Completing the square for HeH₃⁴⁺ as a trigonal pyramid

Nuclei 1–3 (charge 1) are at height z = 0, 0.72 from the z axis, at azimuths 0°, 120° and 240°; nucleus 4 (charge 2) is at (0,0,1.2). They are held fixed. An electron in ℝ³, at distances r₁, …, r₄ from them, has H = −½Δ − 1/r₁ − 1/r₂ − 1/r₃ − 2/r₄ in atomic units. We bound its ground energy E from below by an inequality that holds point by point.

Bounds are rounded outwards (lower ones down, upper ones up). Gaps, and the percentages of them closed, come from the printed numbers.

For any real vector field F, ‖∇ψ + Fψ‖² ≥ 0 shows that E is at least the infimum of W = V + ½div F − ½|F|², V being H's potential. With unit vectors uᵢ pointing away from the nuclei, div uᵢ = 2/rᵢ. So F = u₁ + u₂ + u₃ + 2u₄ cancels V exactly, but reaches |F| = 5 far away and proves only E ≥ −12.5.

The point group C₃v makes the sites within {1–3} equivalent. The distances are
site | to 1 | to 2 | to 3 | to 4
1 | 0 | 1.25 | 1.25 | 1.40
4 | 1.40 | 1.40 | 1.40 | 0

Keep those cusps but let F = Σ fᵢuᵢ weaken with tᵢ = rᵢ/(rᵢ + 1). Then V + ½div F = Σ [(fᵢ − Zᵢ)/rᵢ + ½uᵢ·∇fᵢ], Zᵢ being the charges. Tuning the coefficients, and then searching among round ones nearby, gives
f₁ = 1 − 1.1t₁ − 1.5t₁² + 0.4t₁(t₂+t₃) + 0.5t₁t₄,
f₄ = 2 − 4t₄ − 1.8t₄² + 2.5t₄(t₁+t₂+t₃),
and the others by symmetry. Far away every t is 1, so Σ fᵢ = 3×(−0.3) + 3.7 = 2.8 and W = −3.92. At some nearer points, in floating point, with W from the two rounded columns before it:
point | all tᵢ | all fᵢ | V + ½div F | ½F² | W
centroid | 0.44 0.44 0.44 0.47 | 0.49 0.49 0.49 1.26 | −4.293 | 0.242 | −4.535
midway 1–2 | 0.38 0.38 0.52 0.56 | 0.60 0.60 0.33 1.01 | −3.821 | 0.658 | −4.479
midway 1–4 | 0.41 0.53 0.53 0.41 | 0.55 0.31 0.31 1.56 | −3.797 | 0.560 | −4.357
1 beyond 1, seen from the centroid | 0.50 0.68 0.68 0.70 | 0.52 0.11 0.11 1.58 | −1.541 | 2.585 | −4.126
1 beyond 4, seen from the centroid | 0.70 0.70 0.70 0.50 | 0.07 0.07 0.07 2.17 | −1.087 | 2.771 | −3.858
At a nucleus W stays finite, but can depend on the direction of approach: −4.24 ± 0.15 at 1 and −3.92 ± 0.24 at 4. The lowest value that a search finds is −4.556, at the distances 0.73, 0.73, 0.74, 1.1 from the nuclei. Points prove nothing between them, so interval arithmetic covers space, up to symmetry, with about 30000 boxes, and proves W ≥ −4.56 in all of them and beyond. Hence E ≥ −4.56.

W is concave in the coefficients, so tuning them is a convex problem. The proved floors below come from unrounded coefficients, tuned with a penalty on their size and a margin far away to spare boxes; the last column is the optimum without those, on sample points and uncertified. If ten million boxes give no proof, the penalty is raised, and the table counts only the last try. Gaps are measured from the top of −4.3689 ≤ E ≤ −4.3647, which 17 Sturmian shells give in 2.7 s.
terms in fᵢ | coefficients | E ≥ | gap/(−E) | boxes | time | optimum
tᵢ | 2 | −7.29 | 67% | 1000 | 0.1 s | −7.26
up to tᵢ² | 4 | −5.97 | 37% | 5000 | 0.2 s | −5.89
up to tᵢ⁴ | 8 | −5.03 | 15% | 20000 | 0.4 s | −5.01
up to tᵢ², tᵢtⱼ | 7 | −4.56 | 4.5% | 50000 | 0.5 s | −4.54
up to tᵢ³, tᵢtⱼ | 9 | −4.49 | 2.9% | 70000 | 0.7 s | −4.48
up to tᵢ⁴, tᵢtⱼ, tᵢ²tⱼ, tᵢtⱼ² | 17 | −4.406 | 0.95% | 700000 | 2.9 s | −4.405

From the optimum −5.89, two more powers of tᵢ close 58% of the gap, and the products tᵢtⱼ instead close 89%. Leaving out one product and its symmetric partners lowers the optimum −4.54 to −5.31 for t₁t₄ (1.40 apart) and −4.59 for t₁t₂ (1.25 apart).